Exactly solvable pieces for the SU(3) Heisenberg model on a bond-depleted face-centred cubic lattice, J = (1, 1/2, 3/4)

SU(3) spins, each with three colours, sit on an infinite face-centred cubic lattice with 1/3 of its bonds removed. Its 3D cell has two sites (A, B), and B(0,0,−1) is B shifted by (0,0,−1) cells. Each cell's eight bonds form three symmetry classes:
class 1, J₁ = 1: A–B, A–B(0,0,−1), A–B(−1,−1,0), A–B(−1,−1,−1) (making sheets)
class 2, J₂ = 1/2: A–A(1,0,0), A–A(0,1,0) (making sheets)
class 3, J₃ = 3/4: A–B(0,−1,0), A–B(−1,0,−1) (making chains)
H = Σ J Pᵢⱼ counts each bond once, and Pᵢⱼ swaps two sites' colours. Bound the ground-state energy per site, e.

Decimal bounds are rounded outwards (lower ones down, upper ones up). Gaps and percentages come from the printed numbers.

Let pₖ be the mean of ⟨P⟩ over class k. The classes have 2, 1 and 1 bonds per site, so e = 2p₁ + (1/2)p₂ + (3/4)p₃. An operator inequality on a small piece, averaged over its symmetry copies, constrains p₁, p₂ and p₃ in any state. Minimizing e under such constraints gives a lower bound. A piece's sites are numbered as listed. The sum C of all swaps within a set equals Σ (column − row) over the boxes of its Young diagram, which has at most three rows, and subsets' diagrams combine by the Littlewood–Richardson rule. Diagrams are given by row lengths, in the order of the C terms.

Single bonds allow −1 ≤ p₁, p₂, p₃ ≤ 1, so e ≥ −13/4, with the optimum p = (−1, −1, −1).

Stars.
(a) On the six-arm star {A, B, B(0,−1,0), B(0,0,−1), B(−1,−1,0), B(−1,0,−1), B(−1,−1,−1)}, P₁₂+P₁₃+P₁₄+P₁₅+P₁₆+P₁₇ = C(1…7) − C(2…7) has minimum −2, at [3,3,1] [3,3] (C = 1, 3), [4,2,1] [4,2] (C = 3, 5) and [5,1,1] [5,1] (C = 7, 9), and next −1. Its bonds 1–2, 1–4, 1–5, 1–7 (class 1) and 1–3, 1–6 (class 3) give 4p₁ + 2p₃ ≥ −2, which the last optimum's −6 violates.
(b) On the eight-arm star {A, B, A(1,0,0), A(−1,0,0), A(0,1,0), A(0,−1,0), B(0,0,−1), B(−1,−1,0), B(−1,−1,−1)}, P₁₂+P₁₃+P₁₄+P₁₅+P₁₆+P₁₇+P₁₈+P₁₉ = C(1…9) − C(2…9) has minimum −2, at [4,4,1] [4,4] (C = 6, 8), [5,3,1] [5,3] (C = 8, 10), [6,2,1] [6,2] (C = 12, 14) and others, and next −1. Its bonds 1–2, 1–7, 1–8, 1–9 (class 1) and 1–3, 1–4, 1–5, 1–6 (class 2) give 4p₁ + 4p₂ ≥ −2, which the last optimum's −8 violates.
By (a) and (b), e = (3/8)(4p₁ + 2p₃) + (1/8)(4p₁ + 4p₂) ≥ −3/4 − 1/4 = −1, now at p = (−1/2, 0, 0).

Simplices gain nothing, as p = (−1/2, 0, 0) still satisfies the one inequality kept for these pieces: p₁ + p₂ + p₃ ≥ −3, from equal weights on the triangle {A, B, A(0,1,0)}.

Complete multipartite pieces.
(c) On the square {A, A(1,0,0), B(0,−1,0), B(0,0,−1)} (opposite corners first), P₁₃+P₁₄+P₂₃+P₂₄ = C(1…4) − C(3,4) − C(1,2) has minimum −2, at [2,1,1] [2] [1,1] (C = −2, 1, −1) and [2,2] [2] [2] (C = 0, 1, 1), up to swapping like groups of sites, and next 0, for example at [2,1,1] [1,1] [1,1] (C = −2, −1, −1). Its bonds 1–4, 2–3 (class 1) and 1–3, 2–4 (class 3) give 2p₁ + 2p₃ ≥ −2, which the last optimum's −1 satisfies.
They gain nothing, as p = (−1/2, 0, 0) still satisfies all 6 inequalities kept for these pieces. The others aren't listed here.

Pieces with weighted inner bonds gain nothing, as p = (−1/2, 0, 0) still satisfies all 54 inequalities kept for these pieces, which aren't listed here.

Trial states give upper bounds.
A group of n sites, antisymmetrized in n colours, has P = −1 inside. Between groups of n and m sites with s colours in common, ⟨P⟩ = s/(nm).
Colour {A, B(0,0,−1)} with 1,2, {B} with 3, {A(0,0,1), B(0,0,1)} with 1,2 and {A(0,0,2)} with 3, and repeat by (1,1,0), (1,0,1) and (1,−1,−1). Then p₁ = (2 × (−1) + 8 × 0 + 2 × 1/2)/12 = −1/12, p₂ = (4 × 0 + 2 × 1/2)/6 = 1/6 and p₃ = (4 × 0 + 2 × 1/2)/6 = 1/6, so e ≤ 1/24 < 0.0417.
Colour {A, A(1,0,0), B(0,0,−1)} with 1,2,3 and {B, A(0,0,1), B(0,0,1)} with 1,2,3, and repeat by (1,1,0), (1,0,1) and (1,−1,−1). Then p₁ = (3 × (−1) + 9 × 1/3)/12 = 0, p₂ = (−1 + 5 × 1/3)/6 = 1/9 and p₃ = (−1 + 5 × 1/3)/6 = 1/9, so e ≤ 5/36 < 0.1389.
Random colours have e = 13/12, and the first state gains 25/24 on that.

Each row keeps the pieces above it, except in the last column. Gaps run from the exact fractions above to the 1/24 of the first state, relative to that gain.
pieces added | inequalities kept for these pieces (the strongest for each left side) | e ≥ | gap | e ≥ from these and single bonds
single bonds | 6 | −3.2500 | 316% | −3.2500
stars | 21 | −1.0000 | 100% | −1.0000
simplices | 1 | −1.0000 | 100% | −3.2500
complete multipartite pieces | 6 | −1.0000 | 100% | −1.6250
pieces with weighted inner bonds | 54 | −1.0000 | 100% | −1.8190
The last column also rests on:
  4p₁ ≥ −2, from equal weights on the square {A, A(0,0,1), B, B(−1,−1,0)} (opposite corners first)
  2p₁ + 2p₂ ≥ −2, from equal weights on the square {A, B(−1,0,0), A(−1,0,0), A(0,1,0)} (opposite corners first)
  2p₁ − 2p₂ + p₃ ≥ −3, from weights 1 (1–2, 1–3, 1–4) and −1 (2–3, 2–4) on the braced square {B, A(0,1,0), A, A(1,1,0)}
  5p₁ + 2p₂ + p₃ ≥ −4, from weights 2 (3–4, 3–5) and 1 (1–2, 1–3, 1–4, 1–5) on the 5-site piece {A, B, B(0,−1,0), A(1,0,0), A(0,−1,0)}
  4p₁ + p₂ + 3p₃ ≥ −4, from weights 2 (3–4, 3–5) and 1 (1–2, 1–3, 1–4, 1–5) on the 5-site piece {A, B, A(1,0,0), B(0,−1,0), B(0,0,−1)}
  for complete multipartite pieces, e = (3/8)(2p₁ + 2p₃) + (3/16)(4p₁) + (1/4)(2p₁ + 2p₂) ≥ −3/4 − 3/8 − 1/2 = −13/8
  for pieces with weighted inner bonds, e = (9/116)(2p₁ − 2p₂ + p₃) + (15/58)(5p₁ + 2p₂ + p₃) + (4/29)(4p₁ + p₂ + 3p₃) ≥ −27/116 − 30/29 − 16/29 = −211/116
Of the inequalities kept in all rows together, 73 aren't printed above, as no bound in the table needs them.

So −1.0000 ≤ e ≤ 0.0417. The first state leaves slack 2 in (a) and 7/3 in (b). Multiplied by 3/8 and 1/8, that is 72% and 28% of the gap of 25/24. With e ≤ 1/24, single bonds and the lettered inequalities force p₁ ≤ 0.646.

With unweighted pieces alone, the bound depends on the number of colours as follows:
colours | inequalities that decide | e ≥
2 | 4p₁ ≥ −1 (four-arm star); 4p₁ + 2p₃ ≥ −1 (six-arm star); p₁ + p₂ + p₃ ≥ 0 (triangle) | −3/8
3 | 4p₁ + 2p₃ ≥ −2 (six-arm star); 4p₁ + 4p₂ ≥ −2 (eight-arm star) | −1
4 | 4p₁ + 2p₃ ≥ −3 (six-arm star); 4p₁ + 4p₂ ≥ −3 (eight-arm star) | −3/2
5 | 4p₁ + 2p₃ ≥ −4 (six-arm star); 4p₁ + 4p₂ ≥ −4 (eight-arm star) | −2
6 | p₁ ≥ −1 (bond); 4p₁ + 2p₃ ≥ −5 (six-arm star); 4p₁ + 4p₂ + 2p₃ ≥ −5 (ten-arm star) | −19/8
8 | p₁ ≥ −1 (bond); p₃ ≥ −1 (bond); 4p₁ + 4p₂ + 2p₃ ≥ −7 (ten-arm star) | −23/8